Bounds on the spread of a 3a₁ hole in cis-FNNF

FNNF is a chain F–N–N–F with dihedral angle τ (0° is cis), with its middle bond along z, lying in the yz plane when planar. It has F–N = 1.38 Å, N–N = 1.22 Å, ∠FNN = 115° and τ = 0°. Ĥ is the Coulomb Hamiltonian of 24 electrons (8 more are frozen) in 14 orbitals: 3a₁² 3b₂² 4a₁² 4b₂² 5a₁² 6a₁² 1b₁² 1a₂² 5b₂² 7a₁² 6b₂² 2b₁² of Hartree–Fock (RHF) in cc-pVDZ, and the lowest 2 of the 4 virtual combinations closest to the STO-3G space. Its rounded integrals define a finite-basis problem, not the continuum one. Energies are in eV, with totals counted from E(RHF) = −307.596 Eh. The Fock levels are 3a₁ −46.87 (71% on F), 3b₂ −45.41 (87% on F), 4a₁ −38.14 (77% on N), 4b₂ −25.94 (54% on N), 5a₁ −22.46 (61% on F), 6a₁ −21.83 (62% on F), 1b₁ −21.19 (66% on F), 1a₂ −19.58 (95% on F), 5b₂ −19.02 (96% on F), 7a₁ −16.40 (64% on N), 6b₂ −15.15 (62% on N), 2b₁ −15.08 (66% on N), 2a₂ 3.35 (95% on N) and 8a₁ 6.21 (54% on N). Percentages are uncertified weights of orbitals on sets of like atoms and, below, of vectors in excitations i → a of the RHF determinant (only the largest are listed).

ψ is the lowest of 857 ¹A₁ states (in C₂v). An electron is suddenly removed from 3a₁. Bound the probability F(t) that the ion is left less than t above ψ, from k Lanczos steps on the normalized hole state. Their diagonal and off-diagonal elements a_k and b_k are fixed by its first 2k energy moments (ψ comes from an untimed, verified diagonalization). Bounds are rounded outwards. Widths are taken from the printed bounds; other table entries, intermediate steps and diagnostics use unrounded values.

The 3a₁ spin orbital has occupation 0.9996, and its hole spreads over 4846 ²A₁ states with mean a₁ = 46.902, against Koopmans' 46.87. The variance, b₁² = 6.992², is 25% 3b₂ 6b₂ → 8a₁, 15% 3b₂ 2b₁ → 2a₂ and 11% 4a₁ 5a₁ → 8a₁. By Cantelli, F(39) ≤ 6.992²/(6.992² + 7.902²) ≈ 0.440 and F(63) ≥ 16.098²/(6.992² + 16.098²) > 0.840.

With a₂ = 65.689 and b₂ = 17.301, the orthonormal polynomials at t = 51 are p₁ = 4.098/6.992 = 0.5861 and p₂ = (−14.689×0.5861 − 6.992)/17.301 = −0.9018. So a line at 51 can hold at most 1/(1 + 0.5861² + 0.9018²) < 0.465. It does so when the Lanczos matrix is extended to 3×3 with the diagonal element 51 − 17.301×0.5861/(−0.9018) ≈ 62.2, which gives the rounded weights 0.5143 at 41.7, 0.4637 at 51 and 0.0219 at 82.1. By the Chebyshev–Markov–Stieltjes inequalities, its weight below t, without and with that line, encloses the true one: F(51) is in [0.514, 0.979]. No gap is needed.

The chain goes on with (a, b) = (76.7, 28.6), (75.9, 35.1), …, and 32 steps take 550 ms. The table bounds F(t), and its last row the most that any cell of a fine partition of the energy axis can hold:
t | k = 1 | k = 2 | k = 4 | k = 8 | k = 16 | k = 32
39 | [0, 0.440] | [0, 0.246] | [0, 0.192] | [0.001, 0.114] | [0.005, 0.063] | [0.009, 0.039]
43 | [0, 0.763] | [0, 0.706] | [0, 0.681] | [0.003, 0.607] | [0.009, 0.477] | [0.021, 0.343]
45 | [0, 0.932] | [0, 0.927] | [0.028, 0.886] | [0.061, 0.862] | [0.131, 0.834] | [0.208, 0.813]
47 | [0, 1] | [0.111, 0.963] | [0.200, 0.938] | [0.340, 0.905] | [0.527, 0.864] | [0.670, 0.835]
49 | [0.082, 1] | [0.334, 0.973] | [0.413, 0.956] | [0.558, 0.923] | [0.683, 0.883] | [0.769, 0.848]
51 | [0.255, 1] | [0.514, 0.979] | [0.569, 0.966] | [0.679, 0.936] | [0.750, 0.903] | [0.800, 0.865]
55 | [0.572, 1] | [0.709, 0.989] | [0.745, 0.979] | [0.795, 0.960] | [0.818, 0.945] | [0.835, 0.927]
63 | [0.840, 1] | [0.853, 1] | [0.882, 0.995] | [0.896, 0.992] | [0.924, 0.981] | [0.941, 0.972]
any one line | ≤ 1 | ≤ 0.94 | ≤ 0.86 | ≤ 0.82 | ≤ 0.77 | ≤ 0.69

Diagonalization (uncertified) finds the main lines 0.071 at 44.25 (6.7% 3a₁ hole), 0.14 at 44.46 (13% 3a₁ hole), 0.046 at 44.75 (8.9% 5a₁ 7a₁ 6b₂² → 2a₂² 8a₁) and 0.097 at 44.85 (9.1% 3a₁ hole). The widest interval left, at t = 45, is 0.15 eV from the line at 44.85. No line has half the weight, but 32 steps do not prove it.

For each hole, the same bounds on F at a window's two ends bound the weight in it:
hole | occupation | a₁ | b₁ | k | heaviest Ritz line | window | weight in it
3a₁ | 1.000 | 46.90 | 6.99 | 32 | 0.662 at 44.75 | 43 to 47 | [0.327, 0.814]
3b₂ | 0.999 | 45.53 | 7.32 | 32 | 0.454 at 44.02 | 42 to 46 | [0.199, 0.838]
4a₁ | 1.000 | 37.92 | 6.38 | 32 | 0.527 at 37.02 | 35 to 39 | [0.141, 0.794]
4b₂ | 0.996 | 26.01 | 6.64 | 32 | 0.585 at 23.05 | 21 to 25 | [0.608, 0.784]
5a₁ | 0.995 | 22.62 | 6.25 | 32 | 0.702 at 20.49 | 18 to 22 | [0.737, 0.815]
6a₁ | 0.999 | 21.88 | 6.56 | 32 | 0.679 at 18.92 | 17 to 21 | [0.725, 0.799]
1b₁ | 0.991 | 21.42 | 6.54 | 32 | 0.801 at 19.04 | 17 to 21 | [0.800, 0.803]
1a₂ | 0.998 | 19.75 | 7.14 | 32 | 0.852 at 17.27 | 15 to 19 | [0.851, 0.852]
5b₂ | 1.000 | 19.18 | 7.24 | 32 | 0.870 at 16.80 | 15 to 19 | [0.869, 0.871]
7a₁ | 1.000 | 16.26 | 6.37 | 32 | 0.890 at 14.36 | 12 to 16 | [0.889, 0.891]
6b₂ | 0.992 | 15.24 | 6.50 | 32 | 0.915 at 13.56 | 12 to 16 | [0.914, 0.916]
2b₁ | 0.960 | 15.82 | 6.07 | 32 | 0.920 at 14.36 | 12 to 16 | [0.919, 0.921]